Density-matrix conditions for a pentagonal prism in the Hubbard model

The 10 sites have one orbital each, and the 15 bonds are 1–2–3–4–5, 6–7–8–9–10, 1–5, 1–6, 2–7, 3–8, 4–9, 5–10 and 6–10. The Hamiltonian is H = −t Σ hᵢⱼ + U Σ nᵢ↑nᵢ↓, where hᵢⱼ = Σσ (c†ᵢσ cⱼσ + h.c.) hops along a bond. Here t = 1 and U = 3, so energies are in units of t.

We bound E₀, the lowest energy of this finite lattice model with 11 electrons and any spin, by minimizing ⟨H⟩ under conditions that every two-electron density matrix obeys. The dual solutions are verified in interval arithmetic.

Bounds are rounded outwards (lower ones down, upper ones up). Gaps, gains and their percentages come from the printed numbers.

The one-electron levels are −3, −1.618 (twice), −1, 0.382 (twice), 0.618 (twice) and 2.618 (twice), so 11 free electrons leave an open shell, with three in the two orbitals at 0.382. The best determinant found gives E₀ ≤ −5.006 and a Lanczos vector of spin 1/2 over 52,920 determinants gives E₀ ≤ −5.924, a correlation energy of 0.918.

Averaged over spin rotations and the 20 permutations of the sites that preserve H, the one- and two-electron density matrices have 177 distinct entries, which fix ⟨H⟩ and are tied by ⟨Σnᵢ⟩ = 11 and ⟨c†c(Σnᵢ − 11)⟩ = 0. Condition D asks for ⟨A†A⟩ ≥ 0 for every combination A of products cc, which gives blocks of 55 singlet and 45 triplet pairs. Alone, it lets all 55 electron pairs take the ground state of two electrons with the one-body terms divided by 10. That energy is at least −0.5560 for a singlet and −0.4619 for a triplet, so E₀ ≥ 55×(−0.5560) = −30.5800. This puts 9.92 electrons in one orbital.

Q does the same for c†c†, and G for c†c less a constant, with 100 charge and 100 spin operators. T1 and T2 ask for ⟨A†A + AA†⟩ ≥ 0 with A made of ccc or of c†cc, in which three-electron terms cancel; T2 has 1000 spin-½ and 450 spin-3/2 operators. Symmetry splits the blocks further.

conditions | largest block | seconds | E₀ ≥ | gap/correlation energy
DQ | 18 | 0.1 | −8.039 | 230%
DG | 26 | 0.4 | −6.951 | 112%
DQG | 26 | 0.5 | −6.675 | 82%
DQG + T1 | 83 | 2.3 | −6.450 | 57%
DQG + T2 terms within a bond | 27 | 0.5 | −6.675 | 82%
DQG + T2 terms on any two sites | 72 | 0.8 | −6.669 | 81%
DQG + T1 + T2 | 252 | 26 | −6.302 | 41%
DQG at Sᶻ = ½, without the spin average | 52 | 2.4 | −6.626 | 76%

The optima found violate the missing conditions by these lowest eigenvalues, for A with a unit vector of coefficients over distinct products of spin orbitals.

optimum | Q (singlet, triplet) | G (charge, spin) | T1 (spin ½, 3/2) | T2 (spin ½, 3/2)
D | −4.1, −4.1 | −7.1, −45 | −4.3, −4.3 | −45, −45
DQ | imposed | −0.31, −0.38 | −0.13, −0.052 | −0.42, −0.42
DG | −0.066, −0.025 | imposed | −0.085, −0.037 | −0.11, −0.059
DQG | imposed | imposed | −0.074, −0.019 | −0.10, −0.037
DQG + T1 | imposed | imposed | imposed | −0.014, −0.017

A most violated T2 operator at the DQG optimum has 0%, 49% and 51% of its weight on one, two and three sites. Of the 0.373 that T1 and T2 gain together, T1 alone brings 60% and T2 within bonds 0%. Taking one block out of DQG lowers its unrounded bound by 0.310 for G's spin block, 0.190 for Q's singlets, 0.102 for D's singlets, 0.085 for G's charge block and 0.017 for Q's triplets, and by under 0.001 for D's triplets. Some of the uncertified optimal moments compare with the symmetry-averaged trial state's as follows.

moment | DQ | DQG | all five | trial state
⟨n₁↑n₁↓⟩ | 0.135 | 0.170 | 0.185 | 0.201
⟨h₁₂⟩ | 1.060 | 0.908 | 0.942 | 1.018
⟨h₁₆⟩ | 0.298 | 0.538 | 0.486 | 0.357
⟨S₁·S₂⟩ | −0.490 | −0.199 | −0.205 | −0.222
⟨S₁·S₆⟩ | −0.053 | −0.116 | −0.072 | −0.056
natural occupation 5 | 1.347 | 1.083 | 1.149 | 1.303
natural occupation 6 | 1.347 | 1.083 | 1.149 | 1.303
natural occupation 7 | 0.246 | 0.563 | 0.487 | 0.314

As U varies, the first three rungs give these lower bounds.

U | best determinant | trial spin | E₀ ≤ | DQ | DG | DQG | last gap/correlation energy
−4 | −26.849 | 1/2 | −28.024 | −149.212 | −29.724 | −29.545 | 129%
1 | −10.335 | 1/2 | −10.520 | −11.093 | −10.722 | −10.649 | 70%
2 | −7.516 | 1/2 | −8.071 | −9.457 | −8.665 | −8.495 | 76%
4 | −2.869 | 1/2 | −4.022 | −6.737 | −5.465 | −5.067 | 91%
8 | 3.502 | 1/2 | 2.098 | −2.056 | −0.859 | 0.269 | 130%
16 | 12.660 | 1/2 | 11.630 | 6.457 | 5.655 | 9.134 | 242%